# A lower bound from sets of anticommuting Pauli strings: the π electrons of nitrosamine with its N1–H5 bond stretched to 2.45 Å

Nitrosamine (H₂N₂O, SMILES NN=O, with its heavy atoms numbered from the left), with its N1–H5 bond stretched from 1.01 to 2.45 Å. Bond lengths in Å: N1–N2 1.31; N2–O 1.22. We keep 4 electrons in 3 atom-centred combinations of RHF/6-31G* orbitals, and freeze the other 20. They are 1 = p(N1), 2 = p(N2), 3 = p(O). Only the Coulomb integrals (pp|qq) are kept, and the mean field of the others is included in h.

H = Σ h_pq E_pq + ½ Σ (pq|rs) (E_pq E_rs − δ_qr E_ps), where E_pq = a†_p↑ a_q↑ + a†_p↓ a_q↓. It is defined by these rounded integrals, in units of 10 millihartree, with h_pq = h_qp and (pq|rs) = (qp|rs) = (rs|pq). Any others are zero.
h11 = −160, h22 = −163, h33 = −164, h12 = −14, h13 = 1, h23 = −16
(11|11) = 69, (11|22) = 36, (11|33) = 24, (22|22) = 76, (22|33) = 39, (33|33) = 80

Proved bounds are rounded outwards, and the gaps between them come from the printed numbers. Means, estimates and other approximate numbers below are rounded one at a time, so a list of them can miss its exact total in the last digit, and one that shows as zero may just be small. The bounds and gains that are used to compare choices come from unrounded coefficients, so a proof with rounded ones can differ from them. Choices that are combined are tuned again together, so their gains do not simply add.

The aim is to bound the lowest energy E with two up and two down electrons from below, mainly by using which terms of H anticommute.

## Pauli strings

Give each spin orbital a qubit, and write a string as its 3 up qubits, a dot and its 3 down qubits. The Jordan–Wigner mapping turns an occupation into (1 − Z)/2, and a hop a†_p a_q + a†_q a_p into (XZ…ZX + YZ…ZY)/2, running from p to q. With fixed numbers of up and down electrons, exchanging X and Y in a half that has an even number of each, as all of ours do, leaves a string's mean unchanged, and so does exchanging the two halves, in a ground state that is even or odd under reversing all spins. So we may add up the coefficients of such equivalent strings, and later use whichever of them is convenient. Then E is the mean, in that ground state, of
−331.75 + 65.5 ZII·III + 50 IZI·III + 61 IIZ·III + 18 ZZI·III + 12 ZIZ·III + 17.25 ZII·ZII + 18 ZII·IZI + 12 ZII·IIZ + 19.5 IZZ·III + 19 IZI·IZI + 19.5 IZI·IIZ + 20 IIZ·IIZ − 28 XXI·III + 2 XZX·III − 32 IXX·III

Each string P has P² = 1, so 1 ± P = (1 ± P)²/2 is a square. Bounding every string by itself gives E ≥ −331.75 − 393.75 = −725.5.

## A trial state

H is small enough to diagonalize numerically, so we use the ground state and its energy to choose a short trial state, allowing up to nine configurations and 36 determinants in all. For an upper bound, mix these configurations, where |2↑↓⟩ means a†_1↑ a†_1↓ a†_2↑ a†_3↓ acting on the vacuum, and so on:
φ1 = |2↑↓⟩ − |2↓↑⟩
φ2 = |202⟩
φ3 = |↑↓2⟩ − |↓↑2⟩
φ4 = |↑2↓⟩ − |↓2↑⟩
φ5 = |220⟩
φ6 = |022⟩
The determinant |2↑↓⟩ has the energy −2·160 − 163 − 164 + 69 + 2·36 + 2·24 + 39 = −419. By the Slater–Condon rules, the lower triangle of ⟨φi|H + 419|φj⟩ is
φ1: 0
φ2: −32, 16
φ3: −2, −28, 20
φ4: 28, 0, 32, 38
φ5: −32, 0, 0, 2, 62
φ6: 0, 0, −28, 2, 0, 77
Take ψ = 19 φ1 + 20 φ2 + 12 φ3 − 9 φ4 + 7 φ5 + 3 φ6. Then ⟨ψ|H + 419|ψ⟩ = −49959 and ⟨ψ|ψ⟩ = 1630, so E ≤ −419 − 49959/1630 ≤ −449.64.

## Using the numbers of electrons

A term c P wastes |c| + c ⟨P⟩, which we work out, like the later slacks and sums of squares, from unrounded means. In ψ, the strings with only Z waste about 254.4, and the others waste 21.5. But the numbers of electrons are fixed, so
M↑ = 1 + ZII·III + IZI·III + IIZ·III
is zero. So we can add ½ (M B + B M) for any B, which is the product M B without the pairs of strings that anticommute. Each string in B adds its coefficient to all its products with a single Z, so it can reduce several of them at once. We can also subtract a product (1 ± P)(1 ± P′) of commuting strings, which is a square, and wastes little if one factor nearly vanishes in ψ. We let B have a constant, each single Z and each hop with a nonzero (pq|rr), and allow every product in which P and P′ are single Z, or are ZZ that share a Z. We expect good multiples to cancel the strings whose signs are wrong for ψ, and to leave large ones with the right sign, as the next step will need those. To find the multiples, we don't use ψ, but look ahead, and tune them for a high bound together with sets of anticommuting strings of any size, with a small penalty on the products. We keep those multiples throughout, though others may suit single strings or pairs better. With multiples that were tuned numerically, together with anticommuting sets, adding
M↑ (−24 − 6.5 ZII·III − 11.5 IZI·III − 5.5 IIZ·III − 3.5 III·ZII − 14.5 III·IZI − 8.5 III·IIZ)
and subtracting
13.75(1 + ZII·III)(1 + III·ZII) + 11.5(1 + IIZ·III)(1 + III·IIZ)
leaves the constant −404.5 and these strings.

| string | coefficient | mean in ψ |
| --- | --- | --- |
| ZII·III | 4 | −0.71 |
| IZZ·III | 2.5 | −0.71 |
| IZI·IZI | 4.5 | −0.24 |
| IZI·IIZ | −3.5 | 0.17 |
| XXI·III | −28 | 0.55 |
| XZX·III | 2 | −0.39 |
| IXX·III | −32 | 0.76 |

The products waste about 1.7. Now the strings with only Z waste about 8.2 and the others 21.5, and bounding each by itself gives E ≥ −404.5 − 76.5 = −481.

## Pairs of anticommuting strings

Two strings anticommute when the number of places at which they have different letters, neither of them I, is odd. If all the strings in A = Σ c P anticommute with each other, their cross terms cancel and A² = Σ c². So for any r ≥ √(Σ c²), r + A ≥ (r + A)²/2r ≥ 0, and the whole set costs r in place of Σ |c|. We take r to be that root, rounded up. A small term x that joins a large term z then adds only about x²/2z. So we expect a string whose mean is small to do best with a partner that is large and already has the right sign. A large string can be divided among several sets, and it is best divided in proportion to the sizes of its partners.

Searching numerically through the twelve inequivalent pairs for the best bound, and then dropping any that add little, gives these.

| set | r | slack in ψ |
| --- | --- | --- |
| 4 ZII·III − 3.9 XXI·III | 5.59 | 0.60 |
| 2.5 IZZ·III − 2.5 XXI·III | 3.54 | 0.39 |
| 4.5 IZI·IZI − 4.6 IYY·III | 6.44 | 1.86 |
| −3.5 IZI·IIZ − 3.5 IYY·III | 4.95 | 1.68 |
| −21.6 XXI·III − 21.9 IYY·III | 30.76 | 2.23 |
| 2 III·XZX − 2 III·IXX | 2.83 | 0.53 |

Hence E ≥ −404.5 − 5.59 − 3.54 − 6.44 − 4.95 − 30.76 − 2.83 = −458.61.

## Larger sets

The same square shows that the means of anticommuting strings obey the uncertainty relation Σ ⟨P⟩² ≤ 1. The bound above, with its best shares, would be reached if each string had the mean −c/r of its set, or ±1 outside any set. A larger set can help only if those means break the relation. Repeat the numerical search, with sets of any size. Its result includes four larger sets. The table has the three with the largest r, and for comparison two random sets, cut to their three largest strings. The last column is what each would add alone to the pairs' bound (computed, not proved).

| source | strings | means that reach the bound | their sum of squares | the same sum in ψ | gain |
| --- | --- | --- | --- | --- | --- |
| the search | IZI·IZI, XXI·III, IYY·III | −0.70, 0.70, 0.71 | 1.49 | 0.94 | 2.8 |
| the search | IZI·IIZ, XXI·III, IYY·III | 0.70, 0.70, 0.71 | 1.49 | 0.91 | 2.2 |
| the search | ZII·III, XXI·III, XZX·III | −0.71, 0.70, −0.70 | 1.49 | 0.96 | 1.0 |
| random | IZZ·III, XXI·III, XZX·III | −0.71, 0.70, −0.70 | 1.49 | 0.96 | 0.9 |
| random | IZI·IIZ, III·XZX, III·IXX | 0.70, −0.70, 0.71 | 1.49 | 0.76 | 1.0 |

In full, that search gives these sets.

| set | r | slack in ψ |
| --- | --- | --- |
| 4 ZII·III − 2.9 XXI·III + 1.2 XZX·III | 5.09 | 0.18 |
| 2.5 IZZ·III − 1.8 XXI·III + 0.8 XZX·III | 3.19 | 0.11 |
| 4.5 IZI·IZI − 13.1 XXI·III − 18 IYY·III | 22.72 | 0.74 |
| −3.5 IZI·IIZ − 10.2 XXI·III − 14 IYY·III | 17.68 | 0.81 |

Hence E ≥ −404.5 − 5.09 − 3.19 − 22.72 − 17.68 = −453.18.

## Result

So −453.18 ≤ E ≤ −449.64 is proved for this Hamiltonian. The window is 3.54 wide (about 35 millihartree). Diagonalizing in floating point gives E ≈ −449.68, which isn't part of the proof.

# The same method for one N–N σ bond and two lone pairs of methylhydrazine

Methylhydrazine (CH₆N₂, SMILES CNN, with its heavy atoms numbered from the left). Bond lengths in Å: N2–N3 1.42. We keep 6 electrons in 4 atom-centred combinations of RHF/def2-SVP orbitals, and freeze the other 20. They are 1 = sp(N2→N3), 2 = sp(N3→N2), 3 = sp(N3), 4 = sp(N2). Only the Coulomb integrals (pp|qq) and the larger exchange integrals (pq|pq) are kept, and the mean field of the others is included in h.

H = Σ h_pq E_pq + ½ Σ (pq|rs) (E_pq E_rs − δ_qr E_ps), where E_pq = a†_p↑ a_q↑ + a†_p↓ a_q↓. It is defined by these rounded integrals, in units of 10 millihartree, with h_pq = h_qp and (pq|rs) = (qp|rs) = (rs|pq). Any others are zero.
h11 = −313, h22 = −312, h33 = −280, h44 = −280, h12 = −46, h13 = −6, h14 = −6, h23 = −6, h24 = −6, h34 = −2
(11|11) = 92, (11|22) = 53, (11|33) = 38, (11|44) = 66, (22|22) = 90, (22|33) = 65, (22|44) = 38, (33|33) = 72, (33|44) = 30, (44|44) = 72
(14|14) = 6, (23|23) = 6

The aim is to bound the lowest energy E with three up and three down electrons from below, mainly by using which terms of H anticommute.

## Pauli strings

Give each spin orbital a qubit, and write a string as its 4 up qubits, a dot and its 4 down qubits. With fixed numbers of up and down electrons, exchanging X and Y in a half that has an even number of each, as all of ours do, leaves a string's mean unchanged, and so does exchanging the two halves, in a ground state that is even or odd under reversing all spins. So we may add up the coefficients of such equivalent strings, and later use whichever of them is convenient. Then E is the mean, in that ground state, of
−819.5 + 113 ZIII·IIII + 114 IZII·IIII + 114 IIZI·IIII + 113 IIIZ·IIII + 26.5 ZZII·IIII + 19 ZIZI·IIII + 30 ZIIZ·IIII + 23 ZIII·ZIII + 26.5 ZIII·IZII + 19 ZIII·IIZI + 33 ZIII·IIIZ + 29.5 IZZI·IIII + 19 IZIZ·IIII + 22.5 IZII·IZII + 32.5 IZII·IIZI + 19 IZII·IIIZ + 15 IIZZ·IIII + 18 IIZI·IIZI + 15 IIZI·IIIZ + 18 IIIZ·IIIZ − 92 XXII·IIII − 12 XZXI·IIII − 12 XZZX·IIII − 12 IXXI·IIII − 12 IXZX·IIII − 4 IIXX·IIII + 6 XZZX·XZZX + 6 IXXI·IXXI

Bounding every string by itself gives E ≥ −819.5 − 975.5 = −1795.

## A trial state

H is small enough to diagonalize numerically, so we use the ground state and its energy to choose a short trial state, allowing up to nine configurations and 36 determinants in all. For an upper bound, mix these configurations, where |↑↓22⟩ means a†_1↑ a†_2↓ a†_3↑ a†_3↓ a†_4↑ a†_4↓ acting on the vacuum, and so on:
φ1 = |↑↓22⟩ − |↓↑22⟩
φ2 = |0222⟩
φ3 = |2022⟩
The determinant |↑↓22⟩ has the energy −313 − 312 − 2·280 − 2·280 + 72 + 72 + 53 + 2·38 + 2·66 + 2·65 + 2·38 + 4·30 − 6 − 6 = −1026. By the Slater–Condon rules, the lower triangle of ⟨φi|H + 1026|φj⟩ is
φ1: 0
φ2: −92, 36
φ3: −92, 0, 40
Take ψ = 10 φ1 + 8 φ2 + 8 φ3. Then ⟨ψ|H + 1026|ψ⟩ = −24576 and ⟨ψ|ψ⟩ = 328, so E ≤ −1026 − 24576/328 ≤ −1100.92.

## Using the numbers of electrons

A term c P wastes |c| + c ⟨P⟩, which we work out, like the later slacks and sums of squares, from unrounded means. In ψ, the strings with only Z waste about 627.8, and the others waste 66.2. But the numbers of electrons are fixed, so
M↑ = 2 + ZIII·IIII + IZII·IIII + IIZI·IIII + IIIZ·IIII
is zero. So we can add ½ (M B + B M) for any B, which is the product M B without the pairs of strings that anticommute. With multiples that were tuned numerically, together with anticommuting sets, adding
M↑ (−57.25 − 12 ZIII·IIII − 12.5 IZII·IIII − 7 IIZI·IIII − 6.5 IIIZ·IIII − 15 IIII·ZIII − 15 IIII·IZII − 18 IIII·IIZI − 18 IIII·IIIZ)
and subtracting
1.5(1 + ZIII·IIII)(1 + IZII·IIII) + 0.25(1 + ZIII·IIII)(1 + IIIZ·IIII) + 0.25(1 + IZII·IIII)(1 + IIZI·IIII) + 1.5(1 + IIZI·IIII)(1 + IIIZ·IIII) + 0.5(1 + ZZII·IIII)(1 − ZIII·IIZI) + 11.25(1 + ZIIZ·IIII)(1 − ZIII·IIZI) + 9.75(1 + IZZI·IIII)(1 − IZII·IIIZ)
leaves the constant −997 and these strings.

| string | coefficient | mean in ψ |
| --- | --- | --- |
| IIZI·IIII | 5 | −1.00 |
| IIIZ·IIII | 5 | −1.00 |
| ZIII·ZIII | 8 | −0.22 |
| ZIII·IZII | −3.5 | 0.22 |
| ZIII·IIZI | −2.25 | 0.00 |
| IZII·IZII | 7.5 | −0.22 |
| IZII·IIIZ | −4.25 | 0.00 |
| XXII·IIII | −92 | 0.98 |
| XZXI·IIII | −12 | 0.00 |
| XZZX·IIII | −12 | 0.00 |
| IXXI·IIII | −12 | 0.00 |
| IXZX·IIII | −12 | 0.00 |
| IIXX·IIII | −4 | 0.00 |
| XZZX·XZZX | 6 | 0.00 |
| IXXI·IXXI | 6 | 0.00 |

The products waste about 0.0. Now the strings with only Z waste about 21.3 and the others 66.2, and bounding each by itself gives E ≥ −997 − 191.5 = −1188.5.

## Pairs of anticommuting strings

Searching numerically through the 55 inequivalent pairs for the best bound, and then dropping any that add little, gives these.

| set | r | slack in ψ |
| --- | --- | --- |
| 8 ZIII·ZIII − 9.3 XXII·IIII | 12.27 | 1.44 |
| −3.5 ZIII·IZII − 4.1 XXII·IIII | 5.4 | 0.63 |
| 7.5 IZII·IZII − 8.7 XXII·IIII | 11.49 | 1.36 |
| −4.25 IZII·IIIZ − 5 XXII·IIII | 6.57 | 1.69 |
| −14 XXII·IIII − 12 XZXI·IIII | 18.44 | 4.78 |
| −14 XXII·IIII − 12 XZZX·IIII | 18.44 | 4.78 |
| 5 IIIZ·IIII − 4 IIXX·IIII | 6.41 | 1.41 |
| −13.9 IIII·XXII − 12 IIII·IYYI | 18.37 | 4.81 |
| −14 IIII·XXII − 12 IIII·IYZY | 18.44 | 4.78 |
| −7 XXII·IIII + 6 XZZX·XZZX | 9.22 | 2.39 |
| 5 IIZI·IIII + 4.3 IXXI·IXXI | 6.6 | 1.60 |
| −2 XXII·IIII + 1.7 IYYI·IXXI | 2.63 | 0.68 |

That leaves, outside any set,
−2.25 ZIII·IIZI
whose sizes add up to 2.25, with a slack of about 2.25 in ψ.
Hence E ≥ −997 − 12.27 − 5.4 − 11.49 − 6.57 − 18.44 − 18.44 − 6.41 − 18.37 − 18.44 − 9.22 − 6.6 − 2.63 − 2.25 = −1133.53.

## Larger sets

Repeat the numerical search, with sets of any size. Its result includes seven larger sets. The table has the three with the largest r, and for comparison four random sets, cut to their three largest strings. The last column is what each would add alone to the pairs' bound (computed, not proved).

| source | strings | means that reach the bound | their sum of squares | the same sum in ψ | gain |
| --- | --- | --- | --- | --- | --- |
| the search | IZII·IZII, XXII·IIII, IYYI·IIII, IYZY·IIII | −0.65, 0.76, 0.65, 0.65 | 1.85 | 1.00 | 8.0 |
| the search | ZIII·ZIII, XXII·IIII, XZXI·IIII, XZZX·IIII | −0.65, 0.76, 0.65, 0.65 | 1.85 | 1.00 | 8.2 |
| the search | IZII·IIIZ, XXII·IIII, IYZY·IIII, IYYI·IXXI | 0.65, 0.76, 0.65, −0.65 | 1.85 | 0.95 | 4.2 |
| random | ZIII·IZII, XXII·IIII, IYYI·IXXI | 0.65, 0.76, −0.65 | 1.42 | 1.00 | 1.2 |
| random | ZIII·IIZI, XXII·IIII, IYYI·IXXI | 1.00, 0.76, −0.65 | 2.00 | 0.95 | 1.7 |
| random | IZII·IIIZ, IIII·IXZX, IXXI·IXXI | 0.65, 0.65, −0.65 | 1.27 | 0.00 | 0.5 |
| random | XXII·IIII, XZXI·IIII, XZZX·XZZX | 0.76, 0.65, −0.65 | 1.42 | 0.95 | 2.9 |

In full, that search gives these sets.

| set | r | slack in ψ |
| --- | --- | --- |
| 8 ZIII·ZIII − 27.2 XXII·IIII − 6.2 XZXI·IIII − 9.4 XZZX·IIII | 30.51 | 2.22 |
| −2.25 ZIII·IIZI − 7.6 XXII·IIII − 1.8 XZXI·IIII − 2.6 XZZX·IIII | 8.54 | 1.13 |
| 7.5 IZII·IZII − 31.5 XXII·IIII − 12 IYYI·IIII − 7.6 IYZY·IIII | 35.36 | 2.98 |
| −3.5 ZIII·IZII − 12.1 XXII·IIII − 2.8 XZXI·IIII + 4.2 XZZX·XZZX | 13.57 | 1.00 |
| 5 IIIZ·IIII − 1.2 IXZX·IIII − 2 IIXX·IIII + 1.8 XZZX·XZZX | 5.81 | 0.81 |
| 5 IIZI·IIII − 1.2 XZXI·IIII − 2 IIYY·IIII + 1.6 IXXI·IXXI | 5.75 | 0.75 |
| −4.25 IZII·IIIZ − 13.6 XXII·IIII − 3.2 IYZY·IIII + 4.4 IYYI·IXXI | 15.26 | 1.99 |

Hence E ≥ −997 − 30.51 − 8.54 − 35.36 − 13.57 − 5.81 − 5.75 − 15.26 = −1111.8.

## Result

So −1111.80 ≤ E ≤ −1100.92 is proved for this Hamiltonian. The window is 10.88 wide (about 109 millihartree). Diagonalizing in floating point gives E ≈ −1101.07, which isn't part of the proof.

# The same method for one N–N σ bond and two lone pairs of methylhydrazine with its N3–H9 bond stretched to 1.55 Å

Methylhydrazine (CH₆N₂, SMILES CNN, with its heavy atoms numbered from the left), with its N3–H9 bond stretched from 1.02 to 1.55 Å. Bond lengths in Å: N2–N3 1.42. We keep 6 electrons in 4 atom-centred combinations of RHF/def2-SVP orbitals, and freeze the other 20. They are 1 = sp(N2→N3), 2 = sp(N3→N2), 3 = sp(N3), 4 = sp(N2). Only the Coulomb integrals (pp|qq) and the larger exchange integrals (pq|pq) are kept, and the mean field of the others is included in h.

H = Σ h_pq E_pq + ½ Σ (pq|rs) (E_pq E_rs − δ_qr E_ps), where E_pq = a†_p↑ a_q↑ + a†_p↓ a_q↓. It is defined by these rounded integrals, in units of 10 millihartree, with h_pq = h_qp and (pq|rs) = (qp|rs) = (rs|pq). Any others are zero.
h11 = −313, h22 = −315, h33 = −287, h44 = −280, h12 = −46, h13 = −8, h14 = −6, h23 = −8, h24 = −6, h34 = −3
(11|11) = 92, (11|22) = 54, (11|33) = 38, (11|44) = 65, (22|22) = 91, (22|33) = 65, (22|44) = 38, (33|33) = 76, (33|44) = 30, (44|44) = 72
(14|14) = 6, (23|23) = 6

The aim is to bound the lowest energy E with three up and three down electrons from below, mainly by using which terms of H anticommute.

## Pauli strings

Give each spin orbital a qubit, and write a string as its 4 up qubits, a dot and its 4 down qubits. With fixed numbers of up and down electrons, exchanging X and Y in a half that has an even number of each, as all of ours do, leaves a string's mean unchanged, and so does exchanging the two halves, in a ground state that is even or odd under reversing all spins. So we may add up the coefficients of such equivalent strings, and later use whichever of them is convenient. Then E is the mean, in that ground state, of
−828.25 + 113 ZIII·IIII + 115.5 IZII·IIII + 119 IIZI·IIII + 114 IIIZ·IIII + 27 ZZII·IIII + 19 ZIZI·IIII + 29.5 ZIIZ·IIII + 23 ZIII·ZIII + 27 ZIII·IZII + 19 ZIII·IIZI + 32.5 ZIII·IIIZ + 29.5 IZZI·IIII + 19 IZIZ·IIII + 22.75 IZII·IZII + 32.5 IZII·IIZI + 19 IZII·IIIZ + 15 IIZZ·IIII + 19 IIZI·IIZI + 15 IIZI·IIIZ + 18 IIIZ·IIIZ − 92 XXII·IIII − 16 XZXI·IIII − 12 XZZX·IIII − 16 IXXI·IIII − 12 IXZX·IIII − 6 IIXX·IIII + 6 XZZX·XZZX + 6 IXXI·IXXI

Bounding every string by itself gives E ≥ −828.25 − 994.25 = −1822.5.

## A trial state

H is small enough to diagonalize numerically, so we use the ground state and its energy to choose a short trial state, allowing up to nine configurations and 36 determinants in all. For an upper bound, mix these configurations, where |↑↓22⟩ means a†_1↑ a†_2↓ a†_3↑ a†_3↓ a†_4↑ a†_4↓ acting on the vacuum, and so on:
φ1 = |↑↓22⟩ − |↓↑22⟩
φ2 = |0222⟩
φ3 = |2022⟩
The determinant |↑↓22⟩ has the energy −313 − 315 − 2·287 − 2·280 + 76 + 72 + 54 + 2·38 + 2·65 + 2·65 + 2·38 + 4·30 − 6 − 6 = −1040. By the Slater–Condon rules, the lower triangle of ⟨φi|H + 1040|φj⟩ is
φ1: 0
φ2: −92, 35
φ3: −92, 0, 40
Take ψ = 10 φ1 + 8 φ2 + 8 φ3. Then ⟨ψ|H + 1040|ψ⟩ = −24640 and ⟨ψ|ψ⟩ = 328, so E ≤ −1040 − 24640/328 ≤ −1115.12.

## Using the numbers of electrons

A term c P wastes |c| + c ⟨P⟩, which we work out, like the later slacks and sums of squares, from unrounded means. In ψ, the strings with only Z waste about 631.1, and the others waste 76.2. But the numbers of electrons are fixed, so
M↑ = 2 + ZIII·IIII + IZII·IIII + IIZI·IIII + IIIZ·IIII
is zero. So we can add ½ (M B + B M) for any B, which is the product M B without the pairs of strings that anticommute. With multiples that were tuned numerically, together with anticommuting sets, adding
M↑ (−55.75 − 13.75 ZIII·IIII − 9.25 IZII·IIII − 5.25 IIZI·IIII − 9.75 IIIZ·IIII − 14.5 IIII·ZIII − 20.25 IIII·IZII − 16.25 IIII·IIZI − 18 IIII·IIIZ)
and subtracting
(1 + ZIII·IIII)(1 + IIIZ·IIII) + 0.75(1 + IZII·IIII)(1 + IIZI·IIII) + 2.75(1 + IIZI·IIII)(1 + IIII·IIZI) + 4(1 + ZZII·IIII)(1 − ZIII·IIZI) + 5.25(1 + ZIIZ·IIII)(1 − ZIII·IIZI) + 14(1 + IZZI·IIII)(1 − IZII·IIIZ)
leaves the constant −1005.5 and these strings.

| string | coefficient | mean in ψ |
| --- | --- | --- |
| ZIII·IIII | −0.25 | 0.00 |
| IIZI·IIII | 14 | −1.00 |
| IIIZ·IIII | 1.75 | −1.00 |
| ZIIZ·IIII | −0.25 | 0.00 |
| ZIII·ZIII | 8.5 | −0.22 |
| ZIII·IZII | −7.75 | 0.22 |
| ZIII·IIZI | −2.5 | 0.00 |
| IZZI·IIII | 0.25 | 0.00 |
| IZII·IZII | 2.5 | −0.22 |
| IZII·IIIZ | −5.25 | 0.00 |
| XXII·IIII | −92 | 0.98 |
| XZXI·IIII | −16 | 0.00 |
| XZZX·IIII | −12 | 0.00 |
| IXXI·IIII | −16 | 0.00 |
| IXZX·IIII | −12 | 0.00 |
| IIXX·IIII | −6 | 0.00 |
| XZZX·XZZX | 6 | 0.00 |
| IXXI·IXXI | 6 | 0.00 |

The products waste about 0.0. Now the strings with only Z waste about 23.1 and the others 76.2, and bounding each by itself gives E ≥ −1005.5 − 209 = −1214.5.

## Pairs of anticommuting strings

Searching numerically through the 67 inequivalent pairs for the best bound, and then dropping any that add little, gives these.

| set | r | slack in ψ |
| --- | --- | --- |
| 8.5 ZIII·ZIII − 9 XXII·IIII | 12.38 | 1.73 |
| −7.75 ZIII·IZII − 8.2 XXII·IIII | 11.29 | 1.59 |
| −2.5 ZIII·IIZI − 2.6 XXII·IIII | 3.61 | 1.07 |
| 2.5 IZII·IZII − 2.6 XXII·IIII | 3.61 | 0.52 |
| −5.25 IZII·IIIZ − 5.5 XXII·IIII | 7.61 | 2.24 |
| −16.9 XXII·IIII − 16 XZXI·IIII | 23.28 | 6.79 |
| −12.7 XXII·IIII − 12 XZZX·IIII | 17.48 | 5.09 |
| 7.7 IIZI·IIII − 7.3 IXXI·IIII | 10.62 | 2.92 |
| −12.7 XXII·IIII − 12 IYZY·IIII | 17.48 | 5.09 |
| 6.3 IIZI·IIII − 6 IIYY·IIII | 8.7 | 2.40 |
| −9.2 IIII·XXII − 8.7 IIII·IYYI | 12.67 | 3.69 |
| −6.3 XXII·IIII + 6 XZZX·XZZX | 8.7 | 2.55 |
| −6.3 XXII·IIII + 6 IYYI·IXXI | 8.7 | 2.55 |

That leaves, outside any set,
−0.25 ZIII·IIII + 1.75 IIIZ·IIII − 0.25 ZIIZ·IIII + 0.25 IZZI·IIII
whose sizes add up to 2.5, with a slack of about 0.75 in ψ.
Hence E ≥ −1005.5 − 12.38 − 11.29 − 3.61 − 3.61 − 7.61 − 23.28 − 17.48 − 10.62 − 17.48 − 8.7 − 12.67 − 8.7 − 8.7 − 2.5 = −1154.13.

## Larger sets

Repeat the numerical search, with sets of any size. Its result includes six larger sets. The table has the three with the largest r, and for comparison four random sets, cut to their three largest strings. The last column is what each would add alone to the pairs' bound (computed, not proved).

| source | strings | means that reach the bound | their sum of squares | the same sum in ψ | gain |
| --- | --- | --- | --- | --- | --- |
| the search | ZIII·ZIII, XXII·IIII, XZXI·IIII, XZZX·IIII | −0.69, 0.73, 0.69, 0.69 | 1.95 | 1.00 | 9.7 |
| the search | ZIII·IZII, IIII·XXII, IIII·IYYI, IIII·IYZY | 0.69, 0.73, 0.69, 0.69 | 1.95 | 1.00 | 8.9 |
| the search | IZII·IIIZ, XXII·IIII, IYZY·IIII, IYYI·IXXI | 0.69, 0.73, 0.69, −0.69 | 1.95 | 0.95 | 5.9 |
| random | ZIII·IZII, XZXI·IIII, IXXI·IXXI | 0.69, 0.69, −0.69 | 1.42 | 0.05 | 1.4 |
| random | ZIII·IIZI, XZXI·IIII, IXXI·IXXI | 0.69, 0.69, −0.69 | 1.42 | 0.00 | 0.8 |
| random | IZII·IIIZ, XXII·IIII, XZZX·XZZX | 0.69, 0.73, −0.69 | 1.47 | 0.95 | 2.2 |
| random | XXII·IIII, IYYI·IIII, IYZY·IIII | 0.73, 0.69, 0.69 | 1.47 | 0.95 | 4.7 |

In full, that search gives these sets.

| set | r | slack in ψ |
| --- | --- | --- |
| 8.5 ZIII·ZIII − 31 XXII·IIII − 8.4 XZXI·IIII − 12 XZZX·IIII | 35.33 | 3.22 |
| 2.5 IZII·IZII − 7.5 XXII·IIII − 2.7 IYYI·IIII − 1.9 IYZY·IIII | 8.57 | 0.70 |
| 14 IIZI·IIII − 3.9 XZXI·IIII − 5.1 IXXI·IIII − 6 IIYY·IIII | 16.53 | 2.53 |
| −7.75 ZIII·IZII − 23.3 IIII·XXII − 8.2 IIII·IYYI − 5.9 IIII·IYZY | 26.56 | 2.13 |
| −2.5 ZIII·IIZI − 13.7 XXII·IIII − 3.7 XZXI·IIII + 6 XZZX·XZZX | 15.61 | 2.24 |
| −5.25 IZII·IIIZ − 16.5 XXII·IIII − 4.2 IYZY·IIII + 6 IYYI·IXXI | 18.81 | 2.71 |

That leaves, outside any set,
−0.25 ZIII·IIII + 1.75 IIIZ·IIII − 0.25 ZIIZ·IIII + 0.25 IZZI·IIII
whose sizes add up to 2.5, with a slack of about 0.75 in ψ.
Hence E ≥ −1005.5 − 35.33 − 8.57 − 16.53 − 26.56 − 15.61 − 18.81 − 2.5 = −1129.41.

## Result

So −1129.41 ≤ E ≤ −1115.12 is proved for this Hamiltonian. The window is 14.29 wide (about 143 millihartree). Diagonalizing in floating point gives E ≈ −1115.29, which isn't part of the proof.